The saturation field of the periodic Anderson model on the anisotropic triangular lattice

Spin-½ electrons move on an infinite two-dimensional lattice. Each site i also has a second orbital, labelled i′. The bond vectors, in the lattice basis, are of two types:
  α (sides): (1,0), (0,1), with t = 1
  β (one diagonal): (1,1), with t = 0.3
Each site has six bonds.

  H = −Σ_bonds t T_ij + Σ_sites [U₂ d_i′ − v T_ii′],

with T_ij = Σ_σ (c†_iσ c_jσ + h.c.), n_i = n_i↑ + n_i↓ and d_i = n_i↑ n_i↓. Here U₂ = 2 and v = 2. There are n = 2 electrons per site. A field adds −ω times the total Sᶻ. What is the least ω = ω_c at which the state with all spins up is a ground state?

Bounds are rounded outwards (lower ones down, upper ones up), and Lanczos's values of Δ up. Percentages come from the printed bounds.

A lower bound on ω_c. The polarized state cannot hop, and is an eigenstate of H with energy 0 per site. If one flipped spin changes H by Δ, a dilute gas of them wins for ω < −Δ. Apply S⁻_i, summed over the cells R with phase exp(ik·R) at k = (π, π). Lanczos's recursion from this state has the diagonal elements 0, 1/3, 10439/38631, ≈0.66302, ≈−0.020646 and squared couplings 24, 12877/450, ≈24.858, ≈25.512. Numbers marked ≈ are rounded from exact fractions, which the later steps use. Two vectors give Δ = 1/6 − √(1/36 + 24) ≤ −4.7351, and further ones −7.0153, −7.9870 and −8.5103.
A larger basis has every configuration, up to translation, that H reaches in a few steps from a flip within one site. With 130 of them, the lowest Δ is about −5.477 at k = (0, 0), −6.148 at (0, π/2), −6.965 at (0, π), −7.925 at (2π/3, −2π/3), −8.139 at (2π/3, 2π/3), −8.010 at (π, π/2) and −8.714 at (π, π). At k = (π, π) the proved bounds are:
steps | configurations | ω_c is at least
1 | 22 | 6.6950
2 | 64 | 8.1437
3 | 130 | 8.7135
4 | 220 | 8.9866
6 | 472 | 9.2286
8 | 820 | 9.3291
The flip can also fall apart. A hole at k = (π, π) changes H by at most −4.3248, and a distant down electron at k = (0, 0) by at most −5.1587, so ω_c ≥ 9.4835, which is better.

An upper bound. Spread the terms of one cell of H − ωSᶻ − μ Σ (n_i + n_i′) over equivalent places in a cluster operator h, or in several (I, II, …). The whole is then a positive sum of symmetric copies of these, so if all spins up is lowest in each, it is an exact ground state. The table has the least ω for which this was proved, with each type of term's total shared equally and with the shares optimized. In equal sharing, each of several clusters counts once for every symmetric copy that it has per cell. Sites are named by position, so 10 is the site at (1,0).
row | sites | bonds | equal weights | optimized | excess over 9.4835 | seconds
(a) | 00 01; 00 11 | 1α; 1β | 13.083 | 10.518 | 11% | 0.2
(b) | 00 01 11 | 2α 1β | 9.950 | 9.495 | 0.12% | 0.5
(c) | 00 01 10 11 | 4α 1β | 9.570 | 9.492 | 0.090% | 7

Row (a), with sites numbered from 1 as listed, has bonds α 12 in I and β 12 in II. At ω = 10.52 and μ = 0.095, take
  h on I = −1.296(T_11′ + T_22′)/2 − 2 T_12 + 1.308(d_1′ + d_2′)/2 − 0.061(n_1 + n_2)/2 − 0.067(n_1′ + n_2′)/2 − 8.856(Sᶻ_1 + Sᶻ_2)/2 − 6.809(Sᶻ_1′ + Sᶻ_2′)/2.
  h on II = −0.704(T_11′ + T_22′)/2 − 0.3 T_12 + 0.692(d_1′ + d_2′)/2 − 0.034(n_1 + n_2)/2 − 0.028(n_1′ + n_2′)/2 − 1.664(Sᶻ_1 + Sᶻ_2)/2 − 3.711(Sᶻ_1′ + Sᶻ_2′)/2.
All spins up has −7.9605 and −2.7495. With Sᶻ lower by ½, 1, 3/2, … the lowest levels exceed that by about 0.002, 0.001, 1.55, 3.26, 5.03, 6.95, 11.29, 15.67 on I; 0.0006, <0.00001, 0.46, 0.97, 1.99, 3.10, 4.20, 5.38 on II. So ω_c ≤ 10.52. The table's 10.518 has a separate certificate, not shown, with less rounded coefficients.

Row (b) has bonds α 12 23, β 13. At ω = 9.5 and μ = −0.417, take
  h = −1.367(T_11′ + T_33′)/2 − 0.633 T_22′ − 2(T_12 + T_23)/2 − 0.3 T_13 + 1.357(d_1′ + d_3′)/2 + 0.643 d_2′ + 0.475(n_1 + n_3)/2 − 0.058 n_2 + 0.29(n_1′ + n_3′)/2 + 0.127 n_2′ − 5.025(Sᶻ_1 + Sᶻ_3)/2 − 4.475 Sᶻ_2 − 6.503(Sᶻ_1′ + Sᶻ_3′)/2 − 2.997 Sᶻ_2′.
All spins up has −8.666. The levels exceed that by about 0.003, 0.002, 0.31, 1.50, 2.77, 4.36, 5.91, 7.65, 9.64, 12.11, 15.54, 19.00. So ω_c ≤ 9.5. The table's 9.495 has a separate certificate.

Row (c) is best, and equal weights reach only 9.57. Result: 9.4835 ≤ ω_c ≤ 9.492. So no larger complex can lie more than 0.0085 per flip below the best of the trial states. The upper bound comes from row (c), by a separate certificate that is not shown.